Casimir bounds for spins 1 on a 13-site fragment of the face-centred cubic lattice

All 13 sites have spin s = 1. H = Σ J Sᵢ·Sⱼ over 18 bonds:
J = 1 on 1–3, 1–4, 2–5, 2–6, 3–7, 4–8, 5–7, 6–8, 7–9, 7–11, 7–12, 8–10, 8–11, 8–13, 9–11, 10–11, 11–12, 11–13
Bound E₀, the lowest of its 1,594,323 energies, by splitting H into solvable pieces.

Bounds are rounded outwards (lower ones down, upper ones up). Gaps, the slack and its shares come from the printed numbers.

If H is a sum of pieces, E₀ is at least the sum of their lowest eigenvalues. S(A) sums the spins on the sites A, so S(A)² = Σ s(s+1) + 2Σ Sᵢ·Sⱼ. Two such spins of sizes a and b, coupled to c (written a ⊗ b → c), have S(A)·S(B) = [c(c+1) − a(a+1) − b(b+1)]/2. Images are under the 16 symmetries generated by (10 13), (1 2)(3 5)(4 6) and (3 4)(5 6)(7 8)(9 10)(12 13).

Minimizing each bond, E₀ ≥ −18×1×(1 + 1) = −36. That would need S₁₁·S(7,8,9,10,12,13) = −6×2 = −12, below its minimum −7.

A star is a site with some of its neighbours. A linear program shares the couplings among stars:
  S₇·S(3,5,9,11,12) ≥ −1×(5 + 1) = −6; likewise S₈·S(4,6,10,11,13)
  S₁₁·S(9,10,12,13) ≥ −1×(4 + 1) = −5
  S₁·S(3,4) ≥ −1×(2 + 1) = −3; likewise S₂·S(5,6)
So E₀ ≥ −2×6 − 5 − 2×3 = −23. No weights do better: ⟨Sᵢ·Sⱼ⟩ = −1.5 on 1–3, 1–4, 2–5, 2–6, 3–7, 4–8, 5–7, 6–8; −1 on 7–9, 7–11, 7–12, 8–10, 8–11, 8–13; −1.25 on 9–11, 10–11, 11–12, 11–13 obeys all such inequalities at this energy. But it makes S(7,9,11)² = 6 + 2×(−2×1 − 1.25) = −0.5, below its minimum 0.

Adding triangles:
  0.5 S₁₁·S(9,10,12,13) ≥ −0.5×1×(4 + 1) = −2.5
  0.5 S₇·S(3,5,9) ≥ −0.5×1×(3 + 1) = −2; likewise S₇·S(3,5,12), S₈·S(4,6,10) and S₈·S(4,6,13)
  S₁·S(3,4) ≥ −1×(2 + 1) = −3; likewise S₂·S(5,6)
  0.25 S(7,9,11)² ≥ 0; likewise S(7,11,12)², S(8,10,11)² and S(8,11,13)²
Pairs in several pieces get their full J: 2×0.5 = 1 on 3–7, 7–9, 7–11, 9–11 (and pairs equivalent by symmetry). Subtract the squares' s(s+1) terms, 3×2 = 6. So E₀ ≥ −2.5 − 4×2 − 2×3 − 6 = −22.5. Bicliques such as S(7,11)·S(9,12) gain nothing.

S(A)², S(B)² and S(A)·S(B) commute, so mixed pieces are solvable too, bonded or not:
  −(2/21) S(3,5)·S(7,9,11,12) − (4/21) S(3,5)² + (2/21) S(7,9,11,12)² is least at 2 ⊗ 1 → 3: −(2/21)×2 − (4/21)×6 + (2/21)×2 = −8/7 [2 images]
  −(1/7) S(3,5,7)·S(9,11,12) + (1/14) S(3,5,7)² + (1/28) S(9,11,12)² is least at 3 ⊗ 3 → 6: −(1/7)×9 + (1/14)×12 + (1/28)×12 = 0 [2 images]
  (20/21) S₇·S(3,5,9,11,12) + (5/42) S(3,5,9,11,12)² is least at 1 ⊗ 4 → 3: (20/21)×(−5) + (5/42)×20 = −50/21 [2 images]
  (1/2) S₁₁·S(9,10,12,13) ≥ −(1/2)×1×(4 + 1) = −5/2
  S₁·S(3,4) ≥ −1×(2 + 1) = −3; likewise S₂·S(5,6)
  −(1/2) S₉·S₁₂ ≥ −(1/2)×1×1 = −1/2; likewise S₁₀·S₁₃
Pairs in several pieces get their full J: 5/21 + 1/7 − 8/21 = 0 on 3–5; 20/21 + 1/7 − 2/21 = 1 on 3–7; 5/21 − 2/21 − 1/7 = 0 on 3–9, 3–11; 20/21 + 4/21 − 1/7 = 1 on 7–9, 7–11; 1/2 + 5/21 + 4/21 + 1/14 = 1 on 9–11; 5/21 + 4/21 + 1/14 − 1/2 = 0 on 9–12 (and pairs equivalent by symmetry). Subtract the squares' s(s+1) terms, (11/6)×2 = 11/3. So E₀ ≥ −2×8/7 − 2×50/21 − 5/2 − 2×3 − 2×1/2 − 11/3 = −283/14.

Any state's mean energy bounds E₀ from above. A collinear state with 3, 4, 5, 6, 9, 10, 12, 13 down frustrates 7–11, 8–11 and gives −16×1 + 2×1 = −14. In a coupled state Sᵢ acts as gᵢS(A) (projection theorem), with g = 1 at first. Joining A to B adds the energy K times the product S(A)·S(B), where K = Σ J gᵢgⱼ over the bonds between them:
  Align S(3,4) to 2: g = 1/2.
  Align S(5,6) to 2: g = 1/2.
  Align S(7,8) to 2: g = 1/2.
  Align S(9,10,12,13) to 4: g = 1/4.
  S(9,10,12,13) with S₁₁, 4 ⊗ 1 → 3: product (12 − 20 − 2)/2 = −5, K = 4×1×(1/4) = 1, energy −5; g scales by (20 − 5)/12 = 5/4 and −1/4.
  S₂ with S(5,6), 1 ⊗ 2 → 1: product (2 − 2 − 6)/2 = −3, K = 2×1×(1/2) = 1, energy −3; g scales by (2 − 3)/2 = −1/2 and 3/2.
  S₁ with S(3,4), 1 ⊗ 2 → 1: product (2 − 2 − 6)/2 = −3, K = 2×1×(1/2) = 1, energy −3; g scales by (2 − 3)/2 = −1/2 and 3/2.
  S(2,5,6) with S(9…13), 1 ⊗ 3 → 4: product (20 − 2 − 12)/2 = 3, K = 0, energy 0; g scales by (2 + 3)/20 = 1/4 and 3/4.
  S(1,3,4) with S(2,5,6,9…13), 1 ⊗ 4 → 5: product (30 − 2 − 20)/2 = 4, K = 0, energy 0; g scales by (2 + 4)/30 = 1/5 and 4/5.
  S(1…6,9…13) with S(7,8), 5 ⊗ 2 → 3: product (12 − 30 − 6)/2 = −12, K = 4×1×(3/20)×(1/2) + 4×1×(3/16)×(1/2) + 2×1×(−3/20)×(1/2) = 0.525, energy −6.3.
So E₀ ≤ −5 − 2×3 − 6.3 = −17.3, with S = 3.

method | certified E₀ | relative gap to −18.632
18 bonds | ≥ −36.000 | 93%
+ 119 stars | ≥ −23.000 | 23%
+ 4 triangles | ≥ −22.500 | 21%
+ 2 bicliques | ≥ −22.500 | 21%
11 pieces as above | ≥ −20.215 | 8.5%
SDP, ⟨O†O⟩ ≥ 0 for O linear in the spins (21 moments, <0.1 s) | ≥ −28.001 | 50%
SDP, O quadratic (528 moments, 0.5 s) | ≥ −18.845 | 1.1%
collinear | ≤ −14.000 | 25%
coupled | ≤ −17.300 | 7.1%
matrix-product state (80 multiplets kept, S = 3, 3 s) | ≤ −18.632 | 0

Uncertified ⟨Sᵢ·Sⱼ⟩, averaged over images, in the matrix-product state (coupled state in brackets): −1.423 (−1.500) on 1–3, −1.202 (−0.900) on 3–7, −1.143 (−1.125) on 7–9, 0.638 (0.900) on 7–11, −1.208 (−1.250) on 9–11. The last split's slack, −18.632 + 20.215 = 1.583, divides among its pieces by how far their means in that state (from unrounded correlations) exceed their minima:
piece | mean | minimum | share with images
−(2/21) S(3,5)·S(7,9,11,12) − (4/21) S(3,5)² + (2/21) S(7,9,11,12)² | −0.867 | −8/7 | 35%
−(1/7) S(3,5,7)·S(9,11,12) + (1/14) S(3,5,7)² + (1/28) S(9,11,12)² | 0.24 | 0 | 30%
S₁·S(3,4) | −2.847 | −3 | 19%
(20/21) S₇·S(3,5,9,11,12) + (5/42) S(3,5,9,11,12)² | −2.302 | −50/21 | 10%
0.5 S₁₁·S(9,10,12,13) | −2.417 | −2.5 | 5%
−0.5 S₉·S₁₂ | −0.4999999 | −0.5 | <0.5%
Rounding makes the shares total 99%.